Density-matrix bounds for CH₃AsH₂ as the C–As bond stretches, (8e, 8o)

The model geometry is Cs, with these bond lengths in Å: C–As 1.98; C–H1, C–H2 1.10; C–H3 1.09; As–H4, As–H5 1.53. Angles: H3–C–As 112°, H1–C–As 109°, H4–As–C 95°. Dihedrals: H3–C–As–H4 −46°, H1–C–As–H4 75°, H2–C–As–H4 −167°. From there C–As is set to r = 1.7, 1.98, 2.4, 2.9, 3.4, 4 and 4.9 Å, the pieces moving rigidly. At each point H is the Coulomb Hamiltonian of 8 electrons in the 8 natural orbitals of a ¹A′ CASSCF/cc-pVDZ solution, with 18 inner orbitals (13 a′, 5 a″) kept full. This finite model is defined by its integrals in double precision, and its lower bounds say nothing about the continuum.

Orbitals at 1.98 Å (Cs labels; main atomic weights):
1 (a′): σ(C–H3); C 2p 32%, H3 1s 30%, As 4p 16%
2 (a′): σ(C–As, C–H, As–H); As 4p 38%, C 2p 24%, H4/H5 1s 22%
3 (a′): σ(C–As); As 4p 41%, C 2p 33%
4 (a″): σ(As–H); H4/H5 1s 55%, As 4p 44%
5 (a″): σ*(As–H); As 4p 52%, H4/H5 1s 44%
6 (a′): σ*(C–As); As 4p 43%, C 2p 27%
7 (a′): σ*(As–H); H4/H5 1s 47%, As 4p 35%
8 (a′): σ*(C–H3); H3 1s 52%, C 2p 33%

E(r) is H's lowest singlet eigenvalue, in millihartree (mEh) from −2274.935 hartree. The correlation energy will mean its depth below the restricted Hartree–Fock solution of H that is reached from Φ, the closed-shell determinant of these orbitals with most weight in that state. How do the lower bounds hold up along this path, and do MP2 or coupled cluster fall below them?

Energy bounds are rounded outwards (lower ones down, upper ones up), and MP2, CCSD and CCSD(T) energies towards E. The bounds' gaps, and the percentages that follow, come from the printed numbers.

⟨H⟩ is linear in the one- and two-electron density matrices (the moments), so its minimum under conditions that every state obeys is a lower bound, here certified in interval arithmetic. The minimizing moments are called the optimum. With annihilators a, occupations n = a†a and their total N, ⟨B†B⟩ ≥ 0 for any linear combination B of monomials aa (D), a†a† (Q) or a†a (G). For aaa (T1) or a†aa (T2), the three-electron terms cancel in ⟨B†B + BB†⟩ ≥ 0. The moments are spin-invariant, and obey the sum rules ⟨X(N − 8)⟩ = ⟨XS_z⟩ = 0 for X = 1 or a†a.

Full CI gives the trial state Ψ (¹A′), which is numerically exact, so the gaps below are the lower bounds' own slack.
r | natural occupations | weight of Φ | correlation energy | E ≤
1.7 Å | 1.99 1.98 1.98 1.97 0.03 0.03 0.02 0.01 | 0.96 | 63.5 | −25.094
1.98 Å | 1.98 1.98 1.97 1.97 0.03 0.03 0.03 0.02 | 0.95 | 68.5 | −68.660
2.4 Å | 1.98 1.98 1.97 1.92 0.08 0.03 0.03 0.02 | 0.93 | 80.1 | −46.326
2.9 Å | 1.98 1.97 1.97 1.77 0.23 0.03 0.03 0.02 | 0.85 | 104 | −6.020
3.4 Å | 1.98 1.97 1.97 1.52 0.48 0.03 0.03 0.02 | 0.73 | 138 | 16.639
4 Å | 1.98 1.97 1.97 1.26 0.74 0.03 0.03 0.02 | 0.61 | 179 | 25.915
4.9 Å | 1.98 1.97 1.97 1.07 0.93 0.03 0.03 0.02 | 0.52 | 220 | 28.433

Lower bounds, with each gap as a share of the correlation energy:
r | DQ | DQG | DQG+T1 | DQG+T1+T2
1.7 Å | −127.9 (162%) | −29.54 (7.0%) | −25.729 (1.0%) | −25.139 (0.071%)
1.98 Å | −173.1 (152%) | −72.96 (6.3%) | −69.260 (0.88%) | −68.717 (0.083%)
2.4 Å | −308 (327%) | −50.71 (5.5%) | −46.978 (0.81%) | −46.391 (0.081%)
2.9 Å | −461 (437%) | −10.49 (4.3%) | −6.652 (0.61%) | −6.066 (0.044%)
3.4 Å | −562 (419%) | 12.47 (3.0%) | 16.161 (0.35%) | 16.616 (0.017%)
4 Å | −662 (384%) | 22.43 (1.9%) | 25.578 (0.19%) | 25.906 (0.0050%)
4.9 Å | −779 (367%) | 25.68 (1.3%) | 28.218 (0.098%) | 28.428 (0.0023%)
mean seconds | 0.2 | 0.3 | 0.6 | 4.5

Next is the DQG optimum, uncertified. An eigenvalue is the least value of a condition's mean square over B with coefficients of norm 1 (– if above −10⁻⁵).
r | DQG gap | largest difference from Ψ's occupations | T1 eigenvalue | T2 eigenvalue | gap closed by T1
1.7 Å | 4.446 | 0.0029 | −0.0032 | −0.0047 | 86%
1.98 Å | 4.30 | 0.0036 | −0.0037 | −0.0057 | 86%
2.4 Å | 4.384 | 0.0032 | −0.0043 | −0.0070 | 85%
2.9 Å | 4.47 | 0.0038 | −0.0057 | −0.0092 | 86%
3.4 Å | 4.169 | 0.0071 | −0.0065 | −0.0095 | 89%
4 Å | 3.485 | 0.018 | −0.0061 | −0.010 | 90%
4.9 Å | 2.753 | 0.019 | −0.0063 | −0.011 | 92%

At 1.98 Å, Ψ has the leading weights |22220000⟩ 0.951, |22020200⟩ 0.0067, |22202000⟩ 0.0055 (digits are occupations of that point's natural orbitals, in order). The DQG optimum violates T1, for example on orbitals 4 [σ(As–H)] and 5, 7 [σ*(As–H)]. Take B₁ = a₇↓a₇↑a₄↑ and B₂ = a₅↓a₅↑a₄↑ (braces are anticommutators).
rounded mean of | Ψ | DQG
{B₁†, B₁} = n₄↑n₇↑n₇↓ + (1−n₄↑)(1−n₇↑)(1−n₇↓) = 1 − n₄↑ − n₇↑ − n₇↓ + n₄↑n₇↑ + n₄↑n₇↓ + n₇↑n₇↓ | 0.0095 | 0.0117
{B₂†, B₂} = n₄↑n₅↑n₅↓ + (1−n₄↑)(1−n₅↑)(1−n₅↓) | 0.0050 | 0.0038
{B₁†, B₂} = [n₄↑ + (1−n₄↑)]a†₇↑a†₇↓a₅↓a₅↑ = a†₇↑a†₇↓a₅↓a₅↑ | 0.0068 | 0.0083
In the last column the cross term's size exceeds the Cauchy–Schwarz limit √(0.0117×0.0038) = 0.0067. For B = B₁ − 2B₂, ⟨B†B + BB†⟩ = 0.0117 + 4×0.0038 − 4×0.0083 = −0.0063, against 0.0023 in Ψ. Alone, this 2×2 block gives E ≥ −72.88, closing 1.9% of the gap.

That optimum also violates T2, for example on orbitals 4 [σ(As–H)] and 5, 7 [σ*(As–H)]. Take B₁ = a†₅↓a₇↑a₄↑ and B₂ = a†₇↓a₅↑a₄↑.
rounded mean of | Ψ | DQG
{B₁†, B₁} = n₄↑(1−n₅↓)n₇↑ + (1−n₄↑)n₅↓(1−n₇↑) = n₅↓ − n₄↑n₅↓ + n₄↑n₇↑ − n₅↓n₇↑ | 0.0097 | 0.0118
{B₂†, B₂} = n₄↑n₅↑(1−n₇↓) + (1−n₄↑)(1−n₅↑)n₇↓ | 0.0051 | 0.0049
{B₁†, B₂} = −[n₄↑ + (1−n₄↑)]a†₇↑a†₇↓a₅↓a₅↑ = −a†₇↑a†₇↓a₅↓a₅↑ | −0.0068 | −0.0083
In the last column the cross term's size exceeds the Cauchy–Schwarz limit √(0.0118×0.0049) = 0.0076. For B = 2B₁ + 3B₂, ⟨B†B + BB†⟩ = 4×0.0118 + 9×0.0049 − 12×0.0083 = −0.0083, against 0.0031 in Ψ. Alone, this 2×2 block gives E ≥ −72.89, closing 1.6% of the gap.

At 2.9 Å, where the DQG gap is largest in mEh, Ψ has the leading weights |22220000⟩ 0.850, |22202000⟩ 0.110, |21120110⟩ 0.010. The DQG optimum violates T2, for example on orbitals 2, 3 [σ(As–H)] and 6, 7 [σ*(As–H)]. Take B₁ = a†₂↓a₇↓a₃↑ and B₂ = a†₃↓a₆↓a₃↑.
rounded mean of | Ψ | DQG
{B₁†, B₁} = (1−n₂↓)n₃↑n₇↓ + n₂↓(1−n₃↑)(1−n₇↓) = n₂↓ − n₂↓n₃↑ − n₂↓n₇↓ + n₃↑n₇↓ | 0.0104 | 0.0127
{B₂†, B₂} = n₃↑(1−n₃↓)n₆↓ + (1−n₃↑)n₃↓(1−n₆↓) | 0.0062 | 0.0030
{B₁†, B₂} = −[n₃↑ + (1−n₃↑)]a†₃↓a†₇↓a₆↓a₂↓ = −a†₃↓a†₇↓a₆↓a₂↓ | 0.0076 | 0.0085
In the last column the cross term's size exceeds the Cauchy–Schwarz limit √(0.0127×0.0030) = 0.0062. For B = B₁ − 2B₂, ⟨B†B + BB†⟩ = 0.0127 + 4×0.0030 − 4×0.0085 = −0.0093, against 0.0048 in Ψ. Alone, this 2×2 block gives E ≥ −10.36, closing 2.9% of the gap.

That optimum also violates T1, for example on orbitals 2, 3 [σ(As–H)] and 7 [σ*(As–H)]. Take B₁ = a₇↑a₃↓a₃↑ and B₂ = a₇↑a₂↓a₂↑.
rounded mean of | Ψ | DQG
{B₁†, B₁} = n₃↑n₃↓n₇↑ + (1−n₃↑)(1−n₃↓)(1−n₇↑) = 1 − n₃↑ − n₃↓ − n₇↑ + n₃↑n₃↓ + n₃↑n₇↑ + n₃↓n₇↑ | 0.0102 | 0.0125
{B₂†, B₂} = n₂↑n₂↓n₇↑ + (1−n₂↑)(1−n₂↓)(1−n₇↑) | 0.0053 | 0.0048
{B₁†, B₂} = [n₇↑ + (1−n₇↑)]a†₃↑a†₃↓a₂↓a₂↑ = a†₃↑a†₃↓a₂↓a₂↑ | 0.0069 | 0.0097
In the last column the cross term's size exceeds the Cauchy–Schwarz limit √(0.0125×0.0048) = 0.0077. For B = B₁ − 2B₂, ⟨B†B + BB†⟩ = 0.0125 + 4×0.0048 − 4×0.0097 = −0.0071, against 0.0038 in Ψ. Alone, this 2×2 block gives E ≥ −10.40, closing 2.0% of the gap.

At 4.9 Å, Ψ has the leading weights |22220000⟩ 0.516, |22202000⟩ 0.444, |21120110⟩ 0.0065. The DQG optimum violates T1, for example on orbitals 2, 3 [σ(As–H)] and 6, 7 [σ*(As–H)]. Take B₁ = a₆↑a₂↓a₂↑ and B₂ = a₇↑a₃↓a₂↑.
rounded mean of | Ψ | DQG
{B₁†, B₁} = n₂↑n₂↓n₆↑ + (1−n₂↑)(1−n₂↓)(1−n₆↑) = 1 − n₂↑ − n₂↓ − n₆↑ + n₂↑n₂↓ + n₂↑n₆↑ + n₂↓n₆↑ | 0.0105 | 0.0147
{B₂†, B₂} = n₂↑n₃↓n₇↑ + (1−n₂↑)(1−n₃↓)(1−n₇↑) | 0.0069 | 0.0018
{B₁†, B₂} = [n₂↑ + (1−n₂↑)]a†₂↓a†₆↑a₇↑a₃↓ = a†₂↓a†₆↑a₇↑a₃↓ | −0.0083 | −0.0081
In the last column the cross term's size exceeds the Cauchy–Schwarz limit √(0.0147×0.0018) = 0.0051. For B = B₁ + 2B₂, ⟨B†B + BB†⟩ = 0.0147 + 4×0.0018 − 4×0.0081 = −0.0105, against 0.0049 in Ψ. Alone, this 2×2 block, the better of two tried, gives E ≥ 25.98, closing 11% of the gap.

MP2, CCSD (iterated from the CISD amplitudes) and CCSD(T) are floating-point values for the same H, on the restricted Hartree–Fock solution that Φ relaxes to. A value below a lower bound is marked with the first rung that shows it. Unmarked values lie above E.
r | HOMO–LUMO gap (hartree) | MP2 | CCSD | CCSD(T)
1.7 Å | 0.89 | −5.4 | −24.999 | −25.058
1.98 Å | 0.88 | −46.6 | −68.535 | −68.613
2.4 Å | 0.59 | −18.3 | −46.130 | −46.245
2.9 Å | 0.38 | 34.9 | −5.73 | −5.918
3.4 Å | 0.27 | 74.4 | 16.95 | 16.647
4 Å | 0.19 | 95.6 | 26.15 | 25.68 < DQG+T1+T2
4.9 Å | 0.13 | 84.6 | 28.558 | 27.87 < DQG+T1
CCSD(T) is below this H's exact energy at 4 Å and 4.9 Å, at 4.9 Å by at least 28.428 − 27.87 = 0.558 mEh (0.25% of the correlation energy).

One point's lower bound and another's upper bound enclose E(4.9 Å) − E(1.98 Å), which the trial energies put at 97.093.
conditions | at least | at most | width over that
DQG | 25.68 − (−68.660) = 94.34 | 28.433 − (−72.96) = 101.393 | 7.3%
DQG+T1 | 28.218 − (−68.660) = 96.878 | 28.433 − (−69.260) = 97.693 | 0.84%
DQG+T1+T2 | 28.428 − (−68.660) = 97.088 | 28.433 − (−68.717) = 97.15 | 0.064%
DQG proves that 1.98 Å is the lowest of these points in this orbital space, whereas DQ cannot rule out 1.7 Å, 2.4 Å, 2.9 Å, 3.4 Å, 4 Å or 4.9 Å.